Quantum bond vibrations in a C₁₈H₁₂⁻ skeleton with one five-membered ring, two six-membered rings and one eight-membered ring

In a Su–Schrieffer–Heeger model without Coulomb terms, 19 π electrons in all, each of spin ½, move on 18 carbon atoms, bonded along 1–2–3–4–5–6–7–8–9–1, 2–6, 5–12–13–14–15–16–17–18–11–12, 7–10–11. The one-electron matrix h has −t on each of the 21 bonds, and each t is the coordinate of its own untruncated oscillator, with the potential (t − 1)²/κ and the quantum ω. In units of an unstrained bond's hopping, κ = 0.5 and ω = 0.1. Enclose the ground energy E, counted from the free oscillators' zero-point energy.

Bounds are rounded outwards (lower ones down, upper ones up), and both terms of a bond's energy are rounded so as to lower it. The tables' gaps come from the printed numbers.

At t = 1, det(x + h) = (x² − 2)(x¹⁶ − 19x¹⁴ + 142x¹² − 2x¹¹ − 536x¹⁰ + 22x⁹ + 1086x⁸ − 88x⁷ − 1149x⁶ + 152x⁵ + 558x⁴ − 98x³ − 83x² + 8x + 2). The occupied Hückel levels are −2.534, −2.057, −1.737, −1.645, −1.414, −1.172, −0.813, −0.644, −0.218, 0.126, the last singly, which give −24.342. A Lewis structure that doubles 1–9, 2–6, 3–4, 5–12, 7–8, 10–11, 13–14, 15–16, at t = 1.5, gives E ≤ −8·2.5 = −20.

At any geometry the electrons' energy is at least −tr|X| + μ, with X = h − μ, and tr|X| ≤ tr(A + XA⁻¹X)/2 for every matrix A > 0. That is quadratic in the t's, so H lies above a set of softened harmonic oscillators. For μ = 0 and a diagonal A, each atom adds −A/2. A bond gains −ct², with c the mean of 1/A on its two atoms, and its ground energy is −c/(1 − κc) + (ω/2)(√(1 − κc) − 1).
A = 2, as in McClelland's bound, gives E ≥ −18·1 − 21(0.6667 + 0.0067) = −32.1414. Better, take A = 1.9 on the twelve atoms with two bonds and 2.3 on the six atoms with three bonds:
eight bonds of type 2–2: c = 10/19, 1 − κc = 14/19, energy −0.7143 − 0.0071
eight bonds of type 2–3: c = 210/437, 1 − κc = 332/437, energy −0.6326 − 0.0065
five bonds of type 3–3: c = 10/23, 1 − κc = 18/23, energy −0.5556 − 0.0058
So E ≥ −(12·1.9 + 6·2.3)/2 − 8·0.7214 − 8·0.6391 − 5·0.5614 = −31.991.

From above, relaxing the bonds to t = 1 + κp, with p the bond order, moves the levels to −3.23, −2.65, −2.26, −2.14, −1.86, −1.50, −1.04, −0.89, −0.35, 0.21, at an elastic cost of 3.632. From the unrounded levels, that determinant gives E ≤ −27.956, and mixing in states with one phonon and one electron–hole pair gives E ≤ −28.016 (20 ms). The tables give upper minus lower bound relative to the upper bound's gain over Hückel, here 3.674. The choice A = |X|, with μ at the Fermi level, makes the inequality exact at one geometry, but here μ lies on the half-filled level, so |X| is singular. The first two rows are worked above, and the last bound is a separate certificate with a full matrix A.
A | E ≥ | gap
a number | −32.1414 | 112%
by number of bonds | −31.991 | 108%
optimized (10 ms) | −28.363 | 9.4%

The optimized A leaves frequencies of 0.39 to 0.88 times ω. Against the determinant it loses 0.407, 29% of that in the potential's minimum and 71% in zero-point energy, while the phonon admixture gains 0.060. Uncertified:
bonds | relaxed t | mean t in the lower bound
1–2 | 1.30 | 1.30
1–9, 8–9 | 1.33 | 1.33
2–3 | 1.24 | 1.24
2–6, 5–6, 5–12, 6–7, 16–17 | 1.26 | 1.26
3–4 | 1.38 | 1.38
4–5 | 1.25 | 1.25
7–8 | 1.30 | 1.29
7–10 | 1.24 | 1.25
10–11 | 1.37 | 1.35
11–12 | 1.21 | 1.22
11–18 | 1.20 | 1.21
12–13 | 1.28 | 1.27
13–14 | 1.33 | 1.34
14–15 | 1.28 | 1.28
15–16 | 1.35 | 1.34
17–18 | 1.38 | 1.37

one change | range of relaxed t | E ≥, optimized A | E ≤ | gap
ω = 0.03 | as above | −28.147 | −27.975 | 4.7%
ω = 0.3 | as above | −28.876 | −28.114 | 20%
ω = 0.5 | as above | −29.329 | −28.194 | 29%
ω = 1 | as above | −30.347 | −28.351 | 50%
κ = 0.1 | 1.04 to 1.07 | −25.188 | −25.077 | 15%
κ = 0.2 | 1.09 to 1.15 | −25.990 | −25.811 | 12%
κ = 0.3 | 1.13 to 1.23 | −26.784 | −26.546 | 11%
κ = 1.2 | 1.37 to 2.03 | −33.895 | −33.190 | 8.0%
κ = 1.5 | 1.40 to 2.36 | −36.292 | −35.436 | 7.7%